Gap at charge neutrality of a Dirac cone in a square superlattice with plane group p4mm

In the infinite plane, H = σ·p + U + mσz with p = −i∇ and

U = −0.6 C₁
m = 0.2 − 0.5 C₂
C₁ = cos x cos y
C₂ = cos 2x cos y + cos x cos 2y

The coordinates are the phases of the reciprocal basis vectors b₁ and b₂, the second anticlockwise of the first, and energies are in units of ħ|b₁| times the cone's velocity. Reciprocal vectors G = (h, j) have integer entries, and |G|² = h² + j². Number the bands in order as …, −1, 1, …, continuing from the bare cones. Bound Δ = min E₁(k) − max E₋₁(k).

Bounds, including those on ‖W‖ and |k| below, are rounded outwards (lower ones down, upper ones up). Percentages and bounds on Δ come from the printed numbers.

Subdivision and term-by-term estimates bound the two entries of W = U + mσz: −1.4 ≤ 0.2 − 0.6 C₁ − 0.5 C₂ ≤ 1.01 and −1.8 ≤ −0.2 − 0.6 C₁ + 0.5 C₂ ≤ 0.61. So ‖W‖ ≤ 1.8.

H has no lowest level, so a truncated matrix A gives no bound by itself. In the window |E| < 0.69, and for |k| ≤ 0.708, an omitted wave keeps a margin d = |G| − 0.708 − 1.8 − 0.69. If every d is positive, the omitted block of H − E has an inverse between ±1/d, even while W is being switched on. So by the Schur complement, with N states kept, bands −1 and 1 lie between levels N/2 and N/2 + 1 of A − R and the same levels of A + R, where R = Σ W|p⟩⟨p|W/d over the omitted states. A bound counts only if it falls inside the window. Where a coarse search puts the edges:

states | least d | E₋₁ at Γ, in A | certified | E₁ at Γ, in A | certified
18 | (√4 − 0.708) − 2.49 ≈ −1.20 | −0.1822 | no bound | 0.1811 | no bound
42 | (√8 − 0.708) − 2.49 ≈ −0.37 | −0.1723 | no bound | 0.1677 | no bound
90 | (√16 − 0.708) − 2.49 ≈ 0.80 | −0.1724 | [−0.1740, −0.1708] | 0.1680 | [0.1661, 0.1700]
162 | (√26 − 0.708) − 2.49 ≈ 1.90 | −0.17258 | [−0.17260, −0.17256] | 0.16817 | [0.16814, 0.16819]

In A, E₋₁ is too low with 18 states and too high with 42 or 90 states, and E₁ is too low with 42 or 90 states and too high with 18 states. The lattice's symmetries, with the spin turned to match and time reversed for each reflection, leave 1/8 of the zone, a triangle with corners Γ = (0, 0), X = (1/2, 0) and M = (1/2, 1/2).

k | bare cones | E₋₁ | E₁
Γ | 0, 0 | [−0.173, −0.172] | [0.168, 0.169]
X | −0.50, 0.50 | [−0.461, −0.460] | [0.418, 0.419]
M | −0.71, 0.71 | [−0.596, −0.594] | [0.544, 0.545]

A is affine in k. On a triangle, the top Ritz value of A + R in the centre's states up to band −1 is convex, and so greatest at a corner. Six triangles give E₋₁ ≤ −0.162:

corners | top Ritz value there
Γ, (1/8, 0), (1/16, 1/16) | −0.162, −0.198, −0.186
(1/16, 1/16), (1/8, 0), (1/8, 1/8) | −0.187, −0.198, −0.230
(1/8, 0), (1/4, 0), (1/8, 1/8) | −0.202, −0.276, −0.221
(1/8, 1/8), (1/4, 0), (1/4, 1/4) | −0.230, −0.260, −0.353
(1/4, 0), X, (1/4, 1/4) | −0.277, −0.447, −0.325
(1/4, 1/4), X, M | −0.354, −0.406, −0.565

For E₁, add to A − R a large multiple of the projector on the centre's states up to band −1. By its rank, the least eigenvalue is still at most the level that bounds E₁. That is concave, and so least at a corner. Six triangles give E₁ ≥ 0.158:

corners | least eigenvalue there
Γ, (1/8, 0), (1/16, 1/16) | 0.158, 0.193, 0.182
(1/16, 1/16), (1/8, 0), (1/8, 1/8) | 0.182, 0.193, 0.224
(1/8, 0), (1/4, 0), (1/8, 1/8) | 0.197, 0.268, 0.215
(1/8, 1/8), (1/4, 0), (1/4, 1/4) | 0.224, 0.252, 0.341
(1/4, 0), X, (1/4, 1/4) | 0.269, 0.405, 0.314
(1/4, 1/4), X, M | 0.342, 0.365, 0.517

Conversely, E₋₁ ≥ −0.172594 at Γ and E₁ ≤ 0.168183 there too, so Δ ≤ 0.340777. The slack is the distance to that, as a share of its size. Now bisect the worst cell repeatedly, each half keeping its parent's bound if that is better.

triangles | max E₋₁ ≤ | min E₁ ≥ | Δ ≥ | slack | time
6 + 6 | −0.162 | 0.158 | 0.320 | 6.1% | 0.8 s
24 + 24 | −0.172569 | 0.168147 | 0.340716 | 0.018% | 3.3 s

So 0.340716 ≤ Δ ≤ 0.340777. Discarding the cells whose bounds rule them out puts the maximum within 0.0056 of Γ and the minimum within 0.0079 of Γ, up to symmetry.